He₂³⁺ at a bond length of 2, lowest πg state: finding a lower bound with a short, complete proof

An electron moves around two fixed nuclei on the z axis: A, of charge 2, at z = −1, and B, of charge 2, at z = 1. Its distances are a from A and b from B. E is the lowest level with angular momentum 1 about the z axis that is odd in z. In atomic units, without the constant Coulomb energy between A and B,
  H = −∇²/2 + V, with V = −2/a − 2/b.
A large variational calculation gives a computed E, which guides the searches but is not used in the proofs. The task is to prove a lower bound without a basis set, and to find an upper bound.

Use the prolate spheroidal coordinates λ = (a + b)/2 and μ = (a − b)/2, and let p = λ² − μ², so that λ ≥ 1, −1 ≤ μ ≤ 1 and V = −4λ/p. The lowest state is unique and has no nodes beyond those that its symmetry forces, so it is χ times a function of λ and μ that is even in μ, where χ = (x + iy)z. As ∇²χ = 0, ∇²(χf) = χΔf, where Δf = ∇²f + 2∇χ·∇f/χ. Then
  |∇λ|² = (λ² − 1)/p, |∇μ|² = (1 − μ²)/p, ∇λ·∇μ = 0, Δλ = 6λ/p − 2/(λp), Δμ = 2/(μp) − 6μ/p.

The local energy of φ = χ exp(−S) is
  W = Hφ/φ = V + ΔS/2 − |∇S|²/2.
For any state ψ of this form, integration by parts gives ⟨ψ|H − W|ψ⟩ = ∫|∇ψ − ψ∇φ/φ|²/2 ≥ 0, so E ≥ inf W (Barta's inequality). Here S must be finite inside the region. It may have cusps, but no kink across a surface, which would add a delta function to W. To be checked by hand, the proof must be short, so allow at most 20 terms in the numerator of W minus a constant, as one fraction in λ and μ. Limits are for ε → 0⁺. Proved bounds are rounded outwards, the window comes from the printed bounds, and its percentage is rounded up.

A beam search adds simple terms to S one at a time, within that limit, with constants sized from the variational calculation. At each step it keeps up to three forms of S, judged by their gap to the computed E and the length of the numerator, and in all it tries about 90. The steps below retrace the start of the winning form, and show in hindsight that all but the last fall short of the final bound. Each new term is compared with others that are picked afterwards, from those that do clearly worse, or from the best few of those that are too long for the search.

Start with S = αλ, for which
  W = −α/(λp) − α²(λ² − 1)/(2p) + (3α − 4)λ/p.
A search over simple configurations finds a few that bound inf W from above.
  At λ = 1 + ε, μ = 1 (at B), εW tends to C₁ = α − 2, which must not be negative.
  At λ = 1/ε + 1, μ = 0 (far away, in the midplane), W tends to W₁ = −α²/2.
So inf W ≤ W₁ + 2C₁ = −α²/2 + 2α − 4 = −2 − (α − 2)²/2. Whatever the coefficients, that is at most −2.

Some candidates for a term βf, with all the coefficients optimized (computed):
  f | terms in the numerator | best β | inf W
  ln(λ) | 6 | 0.62 | −1.08
  ln(1 + λ) | 7 | 1.7 | −1.10
  μ²/(1 + μ²) | 21 | −0.40 | −1.62
  μ²/λ | 9 | −0.14 | −1.26
  ln(3 + λ² − μ²) | 19 | 0.54 | −1.13
Another candidate within the limit, ln(5 + λ + μ) + ln(5 + λ − μ), does better at this step. But the winning form has f = ln(λ), for which Δf = (5 − 1/λ²)/p, so that S = αλ + β ln(λ) and
  W = −β(λ² − 1)/(2λ²p) − β/(λ²p) − α/(λp) + 3β/p + (3α − 4)λ/p − (β/λ + α)²(λ² − 1)/(2p).
A search over simple configurations finds a few that bound inf W from above.
  At λ = 2, μ = 1 (on the axis, 1.0 from B), W is W₁ = −α²/2 − αβ/2 − β²/8 + 11α/6 + 19β/24 − 8/3.
  At λ = 5, μ = 1 (on the axis, 4.0 from B), W is W₂ = −α²/2 − αβ/5 − β²/50 + 37α/60 + 31β/300 − 5/6.
So inf W ≤ 2W₁/3 + W₂/3 = −α²/2 − 2αβ/5 − 9β²/100 + 257α/180 + 253β/450 − 37/18 = −7447/7200 − (180α + 72β − 257)²/64800 − (9β + 4)²/8100. Whatever the coefficients, that is at most −1.03.

Some candidates for a term γf, with all the coefficients optimized (computed):
  f | terms in the numerator | best γ | inf W
  ln(5 + λ + μ) + ln(5 + λ − μ) | 22 | 4.9 | −1.012
  λ² | 8 | no gain (meaning under about 1% of what is left to gain)
  μ² | 7 | −0.13 | −0.933
  μ⁶ | 10 | −0.071 | −0.978
The winning form has f = μ², for which Δf = 2(3 − 7μ²)/p, so that S = αλ + β ln(λ) + γμ².
The winning form has one more term, λ/(3 + λ), which raises inf W to about −0.92456 (computed). But no short proof is found beyond this step, so stop here.
This step's optimum has α ≈ 1.26, β ≈ 0.475 and γ ≈ −0.134. To leave room to round the coefficients, aim for E ≥ −0.935.

Round the coefficients to fractions one at a time, optimizing the rest again. Repeat with larger denominators, and keep the shortest proof found. With S = 1.26λ + 0.48 ln(λ) − 0.135μ²,
  p(V + 0.935) = 0.935λ² − 4λ − 0.935μ²
  pΔS/2 = −0.24/λ² − 1.26/λ + 1.2 + 3.78λ + 0.945μ² − 0.405
  p|∇S|²/2 = 0.5(0.48/λ + 1.26)²(λ² − 1) + 0.03645μ²(1 − μ²)
The variables separate, as p(W + 0.935) = F + G with
  F = −0.1248/λ² − 0.6552/λ + 1.8786 − 0.8248λ + 0.1412λ²
  G = −0.405 − 0.02645μ² + 0.03645μ⁴
Numerically, F is lowest near λ = 1.00, at 0.4150, and G near μ = 0.60, at −0.4098. As p > 0, it is enough to prove F ≥ 0.412 and G ≥ −0.412.
Clearing the denominators of F,
  N = 5000λ²(F − 0.412) = −624 − 3276λ + 7333λ² − 4124λ³ + 706λ⁴
Put λ = 1 + v, with v ≥ 0. Then
  N = 15 + 1842v − 803v² − 1300v³ + 706v⁴
Rounding each coefficient down gives N ≥ Q, where
  Q = 15 + 1840v − 803v² − 1300v³ + 706v⁴
    Its terms come closest to cancelling near v = 1.5, so try simple squares, including some that are small there, and choose among them by linear programming:
    = 25v(3 − 2v)²(8 + 7v) + 15 + 40v + 22v² + 6v⁴
Clearing the denominators of G,
  M = 20000(0.412 + G) = 140 − 529μ² + 729μ⁴
Using the symmetry, put μ = 1 − v, with 0 ≤ v ≤ 1. Then
  M = 340 − 1858v + 3845v² − 2916v³ + 729v⁴
Rounding each coefficient down gives M ≥ R, where
  R = 340 − 1860v + 3840v² − 2920v³ + 729v⁴ = 200(1 − 3v + 2v²)² + 132(1 − 2v)²(1 − v) + 71v²(1 − v²) + 8 + 113v² + 8v³
In the final forms, every term is a product of squares and of factors that are nonnegative in the allowed ranges, so W ≥ −0.935 everywhere, and E ≥ −0.935.

For an upper bound, try ψ = χP exp(−S), with S = αλ and P a polynomial. With the parameters optimized (computed), a constant polynomial gives −0.9214.
For one more term in it, seven candidates are tried. The best, and a few of those that do clearly worse, would give:
  λ³: −0.9221
  λ²: −0.9222
  λ²μ²: −0.9226
  μ⁴: −0.9227
  μ²: −0.9229
Keep μ².
The other six are tried for the next term, and are listed in the same way:
  λμ²: −0.9229
  λ²: −0.9236
  λ²μ²: −0.9229
Keep λ².

Take S = 5λ/3 and P = 15 + 3μ² + λ². By the variational principle E ≤ ⟨WP² + |∇P|²/2⟩/⟨P²⟩, where ⟨X⟩ is the mean of X with weight |χ|² exp(−2S). Here
  W = V + ΔS/2 − |∇S|²/2 = −(30/λ − 25 − 18λ + 25λ²)/(18p)
  P² = 225 + 30λ² + 90μ² + λ⁴ + 6λ²μ² + 9μ⁴
  |∇P|²/2 = −2(λ² − 9μ² − λ⁴ + 9μ⁴)/p
The volume element times |χ|² is proportional to λ²μ²(1 − μ²)(λ² − 1)(λ² − μ²), with μ from 0 to 1 and λ from 1 to ∞. Every integrand is then a polynomial times exp(−kλ), and the integrals Aₙ of λⁿ exp(−kλ) obey Aₙ = A₀ + nAₙ₋₁/k.
With the exact means, ⟨P²⟩ ≈ 526.07 and ⟨WP² + |∇P|²/2⟩ ≈ −485.84, which proves E ≤ −0.9235.

Together, −0.935 ≤ E ≤ −0.9235, a window of 0.0115. The continuum for this symmetry starts at 0, so the state is bound, and the window is at most 1.3% of its binding energy.